Cluster expansion of a lattice gas on the hcp lattice: how to share the energy among clusters

The infinite hcp lattice consists of the integer points (x, y, z) with x − y ≡ 0 mod 3 for even z and x − y ≡ 1 mod 3 for odd z, with metric R² = x² + xy + y² + 2z². Each site has an occupation n = 0 or 1, and H = Σ V nᵢnⱼ + Σ W nᵢnⱼnₖ − Σ μ nᵢ, counting each pair once, with couplings labelled by symmetry class. W acts on every image of the equilateral triangle (0,0,0), (1,1,0), (−1,2,0) (1 per site).

class | R² | example | pairs per site
1 | 3 | (0,0,0) to (1,1,0), Δz = 0 | 3
1′ | 3 | (0,0,0) to (1,0,1), Δz = ±1 | 3
2 | 6 | (0,0,0) to (0,2,1) | 3

Bound the ground-state energy per site, E₀, for (V₁, V₁′, V₂, W, μ) = (4, 3, −1, 2, 10), (4, 4, −2, 1, 32) and (5, 4, −1, −2, 18).

Lower bounds given as decimals are rounded down. Gaps come from the printed bounds.

With spatial averages θ = ⟨n⟩, P = ⟨nᵢnⱼ⟩ and T = ⟨nᵢnⱼnₖ⟩, the energy per site is E = 3V₁P₁ + 3V₁′P₁′ + 3V₂P₂ + WT − μθ. If a cluster's energy ε averages to E over its symmetry images, then E₀ ≥ min ε. Equal shares divide each coefficient by the number of such terms in the cluster. Optimized shares, from a linear program, move weight between terms that are congruent under the lattice's symmetries. Consistent marginals also allow differences of congruent products that are not in H, which average to zero too. Every bound is checked exactly on all states. The clusters need not be nested, and a site's letter also stands for its value.

sites | cluster | terms in θ, P₁, P₁′, P₂, T | states up to symmetry
6 | a (0,0,0), b (1,1,0), c (−1,2,0), d (1,0,1), e (−1,1,1), f (0,2,1) | 6, 6, 6, 3, 2 | 13
8 | a (1,0,−1), b (1,−2,0), c (2,−1,0), d (0,0,0), e (3,0,0), f (1,1,0), g (−1,2,0), k (1,0,1) | 8, 9, 6, 6, 3 | 60
9 | a (0,0,0), b (1,1,0), c (−1,2,0), d (1,0,1), e (−1,1,1), f (0,2,1), g (0,0,2), k (1,1,2), l (−1,2,2) | 9, 9, 12, 6, 3 | 74
10 | a (0,0,0), b (1,1,0), c (−1,2,0), d (0,−1,1), e (1,0,1), f (−1,1,1), g (0,2,1), k (0,0,2), l (1,1,2), m (−1,2,2) | 10, 11, 14, 6, 3 | 336
12 | a (1,0,−1), b (−1,1,−1), c (0,2,−1), d (0,0,0), e (1,1,0), f (−1,2,0), g (1,0,1), k (−1,1,1), l (0,2,1), m (0,0,2), o (1,1,2), p (−1,2,2) | 12, 12, 18, 9, 4 | 430

The 6-site cluster can be checked by hand. The table below lists its states up to symmetry, with their sums of the terms in θ, P₁, P₁′, P₂, T, and their energies.
For (4, 3, −1, 2, 10), equal shares for (θ, P₁, P₁′, P₂, T) are (−5/3, 2, 3/2, −1, 1), which gives ε₁ ≥ −13/3.
For (4, 4, −2, 1, 32), equal shares are (−16/3, 2, 2, −2, 1/2), which gives ε₂ ≥ −52/3.
For (5, 4, −1, −2, 18), equal shares are (−3, 5/2, 2, −1, −1), which gives ε₃ ≥ −7.

abcdef | sums of its terms | 6ε₁ | 6ε₂ | 2ε₃
000000 | 0, 0, 0, 0, 0 | 0 | 0 | 0
000001 | 1, 0, 0, 0, 0 | −10 | −32 | −6
000011 | 2, 1, 0, 0, 0 | −8 | −52 | −7
000111 | 3, 3, 0, 0, 1 | 12 | −57 | −5
001001 | 2, 0, 1, 0, 0 | −11 | −52 | −8
001011 | 3, 1, 2, 0, 0 | 0 | −60 | −5
001100 | 2, 0, 0, 1, 0 | −26 | −76 | −14
001101 | 3, 1, 1, 1, 0 | −15 | −84 | −11
001111 | 4, 3, 2, 1, 1 | 14 | −77 | −5
011011 | 4, 2, 3, 1, 0 | 5 | −80 | −4
011110 | 4, 2, 2, 2, 0 | −10 | −104 | −10
011111 | 5, 4, 4, 2, 1 | 28 | −85 | 0
111111 | 6, 6, 6, 3, 2 | 60 | −78 | 8

For (4, 3, −1, 2, 10), take particles only at (0,0,0), (0,2,1), with periods (0,0,2), (2,2,0), (−2,4,0) (8-site cell, D0₁₉ order). Its moments (θ, P₁, P₁′, P₂, T) are (1/4, 0, 0, 1/4, 0), so E₀ ≤ −13/4. The table gives a lowest state of each cluster under equal shares, and its lower bounds. Gaps, in brackets, are relative to the ordering energy (a uniformly random configuration’s energy minus this one’s), −1/4 + 13/4 = 3. Consistent marginals gain nothing over optimized shares on these clusters. An entry “same” repeats the bound to its left.

sites | lowest state | equal | optimized
6 | 001100 | −13/3 (36%) | same
8 | 11001011 | −37/4 (200%) | −13/4
9 | 001100001 | −13/3 (36%) | same
10 | 0010100001 | −4 (25%) | −13/4
12 | 001100001100 | −13/3 (36%) | same

So E₀ = −13/4. On 8 sites equal shares pick 11001011, which, averaged over the cluster's symmetries, gives ⟨c⟩ = 0 but ⟨a⟩ = 1, although these are congruent.

For (4, 4, −2, 1, 32), take vacancies only at (0,0,0), (0,2,1), with periods (0,0,2), (2,2,0), (−2,4,0) (8-site cell, D0₁₉ order). Its moments are (3/4, 1/2, 1/2, 3/4, 1/4), so E₀ ≤ −65/4. Gaps, in brackets, are relative to the ordering energy, −91/8 + 65/4 = 39/8. Consistent marginals gain nothing over optimized shares on these clusters.

sites | lowest state | equal | optimized
6 | 011110 | −52/3 (22%) | same
8 | 11001011 | −26 (200%) | −65/4
9 | 011110011 | −52/3 (22%) | same
10 | 0111110011 | −17.517 (26%) | −65/4
12 | 011110011110 | −52/3 (22%) | same

So E₀ = −65/4.

For (5, 4, −1, −2, 18), take particles only where x + y ≡ 0 mod 2 (4-site cell, B19 order). Its moments are (1/2, 1/6, 1/6, 1/2, 0), so E₀ ≤ −6. Gaps, in brackets, are relative to the ordering energy, −13/4 + 6 = 11/4. Consistent marginals gain nothing over optimized shares on these clusters.

sites | lowest state | equal | optimized
6 | 001100 | −7 (36%) | same
8 | 11001011 | −57/4 (300%) | −6
9 | 001100001 | −7 (36%) | same
10 | 0011100001 | −376/55 (30%) | −6
12 | 001100001100 | −7 (36%) | same

So E₀ = −6.

The linear programs for the two largest clusters took 0.2 s on 10 sites and 0.2 s on 12 sites.